Exactly solvable pieces for the spin-1/2 Heisenberg model on a 1/3-depleted face-centred cubic lattice, J = (1, 1/3, 1/4)

Spins 1/2 sit on an infinite face-centred cubic lattice with 1/3 of its sites removed. Its 3D cell has two sites (A1, A2), and A2(1,0,0) is A2 shifted by (1,0,0) cells. Each cell's seven bonds form three symmetry classes:
class 1, J₁ = 1: A1–A2, A1–A2(1,0,0), A1–A2(0,1,0), A1–A2(1,1,0) (making sheets)
class 2, J₂ = 1/3: A1–A1(1,0,0), A2–A2(1,0,0) (making chains)
class 3, J₃ = 1/4: A1–A2(0,0,−1) (making dimers)
H = Σ J Sᵢ·Sⱼ counts each bond once, with ħ = 1. Bound the ground-state energy per site, e.

Decimal bounds are rounded outwards (lower ones down, upper ones up). Gaps and percentages come from the printed numbers.

Let cₖ be the mean of ⟨S·S⟩ over class k. The classes have 2, 1 and 1/2 bonds per site, so e = 2c₁ + (1/3)c₂ + (1/8)c₃. An operator inequality on a small piece, averaged over its symmetry copies, constrains c₁, c₂ and c₃ in any state. Minimizing e under such constraints gives a lower bound. A piece's sites are numbered as listed, and a sum of spins shares its letter with its quantum number.

Single bonds allow −3/4 ≤ c₁, c₂, c₃ ≤ 1/4, so e ≥ −59/32, with the optimum c = (−3/4, −3/4, −3/4).

Stars.
(a) On the four-arm star {A1, A2, A2(1,0,0), A2(0,1,0), A2(1,1,0)}, K = S₂+S₃+S₄+S₅ and T = S₁+K give S₁·K = (1/2)T(T+1) − (1/2)K(K+1) − 3/8, with minimum −3/2 at (K, T) = (2, 3/2) (next −1 at (1, 1/2), then 0 at (0, 1/2)). Its four bonds of class 1 give 4c₁ ≥ −3/2, which the last optimum's −3 violates.
(b) On the five-arm star {A1, A2, A2(1,0,0), A2(0,1,0), A2(0,0,−1), A2(1,1,0)}, K = S₂+…+S₆ and T = S₁+K give S₁·K = (1/2)T(T+1) − (1/2)K(K+1) − 3/8, with minimum −7/4 at (K, T) = (5/2, 2) (next −5/4 at (3/2, 1), then −3/4 at (1/2, 0)). Its bonds 1–2, 1–3, 1–4, 1–6 (class 1) and 1–5 (class 3) give 4c₁ + c₃ ≥ −7/4, which the last optimum's −15/4 violates.
(c) On the six-arm star {A1, A2, A1(1,0,0), A1(−1,0,0), A2(1,0,0), A2(0,1,0), A2(1,1,0)}, K = S₂+…+S₇ and T = S₁+K give S₁·K = (1/2)T(T+1) − (1/2)K(K+1) − 3/8, with minimum −2 at (K, T) = (3, 5/2) (next −3/2 at (2, 3/2), then −1 at (1, 1/2)). Its bonds 1–2, 1–5, 1–6, 1–7 (class 1) and 1–3, 1–4 (class 2) give 4c₁ + 2c₂ ≥ −2, which the last optimum's −9/2 violates.
By (a), (b) and (c), e = (5/24)(4c₁) + (1/8)(4c₁ + c₃) + (1/6)(4c₁ + 2c₂) ≥ −5/16 − 7/32 − 1/3 = −83/96, now at c = (−3/8, −1/4, −1/4).

Simplices.
(d) On the triangle {A1, A2, A1(−1,0,0)}, T = S₁+S₂+S₃ gives S₁·S₂ + S₁·S₃ + S₂·S₃ = (1/2)T(T+1) − 9/8, with minimum −3/4 at T = 1/2 (next 3/4 at 3/2). Its bonds 1–2, 2–3 (class 1) and 1–3 (class 2) give 2c₁ + c₂ ≥ −3/4, which the last optimum's −1 violates.
By (a), (b) and (d), e = (5/24)(4c₁) + (1/8)(4c₁ + c₃) + (1/3)(2c₁ + c₂) ≥ −5/16 − 7/32 − 1/4 = −25/32, now at c = (−3/8, 0, −1/4).

Complete multipartite pieces gain nothing, as c = (−3/8, 0, −1/4) still satisfies all 3 inequalities kept for these pieces, which aren't listed here.

Pieces with weighted inner bonds.
(e) On the bow tie {A1, A2, A2(1,0,0), A2(0,1,0), A2(1,1,0)}, K = S₂+S₃, L = S₄+S₅, M = K+L and T = S₁+M give 2S₁·M + S₄·S₅ + S₂·S₃ = T(T+1) − M(M+1) + (1/2)L(L+1) + (1/2)K(K+1) − 9/4, with minimum −5/2 at (K, L, M, T) = (0, 1, 1, 1/2) and (1, 1, 2, 3/2) (next −3/2 at (0, 0, 0, 1/2) and (1, 1, 1, 1/2)), up to swapping like groups of sites. Its bonds 1–2, 1–3, 1–4, 1–5 (class 1) and 2–3, 4–5 (class 2), counted with their weights, give 8c₁ + 2c₂ ≥ −5/2, which the last optimum's −3 violates.
By (a), (b) and (e), e = (1/24)(4c₁) + (1/8)(4c₁ + c₃) + (1/6)(8c₁ + 2c₂) ≥ −1/16 − 7/32 − 5/12 = −67/96, now at c = (−3/8, 1/4, −1/4).

Trial states give upper bounds.
Put A2 down and A1 up in every cell. Then 4 of 4, 0 of 2 and 1 of 1 bonds are antiparallel, so c = (−1/4, 1/4, −1/4) and e ≤ −43/96 < −0.4479.
On each antiparallel bond of class 1, with i up and j down, now apply exp(−2iθ SˣᵢSʸⱼ), and write s = sin θ, u = cos θ. These gates commute, and a partner of spin S shortens a site's mean spin by u^(2S). Summing 2S over a site's partners gives m = 4. With g = uᵐ⁻¹, a gated bond's ⟨S·S⟩ is multiplied by gᵢgⱼ + s(gᵢ + gⱼ), and any other's by u^(2S) for each partner that its ends don't share:
  c₁ = −(1/4)u⁶ − (1/2)su³
  c₂ = (1/4)u⁴
  c₃ = −(1/4)u⁸
At s = 0.27, c ≈ (−0.319724, 0.214879, −0.184691) and e ≤ −0.5909.
Or isolate the braced square {A1, A1(0,1,0), A2(0,1,0), A2(1,1,0)}, repeated by (1,1,0), (1,0,1) and (0,1,1). Rotation-averaged ground states make all other bonds vanish. On {A1, A1(0,1,0), A2(0,1,0), A2(1,1,0)}, K = S₁+S₂, L = S₃+S₄ and T = K+L give K·L + (1/3)S₃·S₄ = (1/2)T(T+1) − (1/3)L(L+1) − (1/2)K(K+1) − 1/4, with minimum −23/12 at (K, L, T) = (1, 1, 0). So e ≤ (−23/12)/4 = −23/48 < −0.4791.

Each row keeps the pieces above it, except in the last column. Gaps run from the exact fractions above to the −0.5909 of the gated state, relative to its magnitude.
pieces added | inequalities kept for these pieces (the strongest for each left side) | e ≥ | gap | e ≥ from these and single bonds
single bonds | 6 | −1.8438 | 212% | −1.8438
stars | 16 | −0.8646 | 46% | −0.8646
simplices | 1 | −0.7813 | 32% | −1.0105
complete multipartite pieces | 3 | −0.7813 | 32% | −1.2292
pieces with weighted inner bonds | 54 | −0.6980 | 18% | −0.6980
The last column also rests on:
  2c₁ + 2c₂ ≥ −2, from equal weights on the square {A1, A2, A1(−1,0,0), A2(1,0,0)} (opposite corners first)
  4c₁ ≥ −2, from equal weights on the square {A1, A1(1,0,0), A2(1,0,0), A2(1,1,0)} (opposite corners first)
  2c₂ + 2c₃ ≥ −2, from equal weights on the square {A1, A2(1,0,−1), A1(1,0,0), A2(0,0,−1)} (opposite corners first)
  8c₁ + 2c₂ + 2c₃ ≥ −3, from weights 2 (1–2, 1–3, 1–4, 1–5, 1–6) and 1 (3–4, 5–6) on the 6-site piece {A1, A2(0,0,−1), A2, A2(1,0,0), A2(0,1,0), A2(1,1,0)}
  for simplices, e = (2/3)(−c₂) + (1/8)c₃ + (2c₁ + c₂) ≥ −1/6 − 3/32 − 3/4 = −97/96
  for complete multipartite pieces, e = (5/48)(2c₁ + 2c₂) + (43/96)(4c₁) + (1/16)(2c₂ + 2c₃) ≥ −5/24 − 43/48 − 1/8 = −59/48
  for pieces with weighted inner bonds, e = (1/6)(−c₂) + (3/16)(8c₁ + 2c₂) + (1/16)(8c₁ + 2c₂ + 2c₃) ≥ −1/24 − 15/32 − 3/16 = −67/96
Of the inequalities kept in all rows together, 65 aren't printed above, as no bound in the table needs them.

So −0.6980 ≤ e ≤ −0.5909. The gated state leaves slack 0.2211 in (a), 0.2864 in (b) and 0.3720 in (e). Multiplied by 1/24, 1/8 and 1/6, that is 9%, 33% and 58% of the gap of 0.1071. With e ≤ −0.5909, single bonds and the lettered inequalities force −0.375 ≤ c₁ ≤ −0.185; c₂ ≥ −0.380.

Varying J₃ alone also uses:
  8c₁ + 2c₂ + 2c₃ ≥ −3, as above
The bound is then a broken line:
J₃ | optimal c | e ≥
0 to 1 | (−3/8, 1/4, −1/4) | −2/3 − (1/8)J₃
1 to 2 | (−1/4, 1/4, −3/4) | −5/12 − (3/8)J₃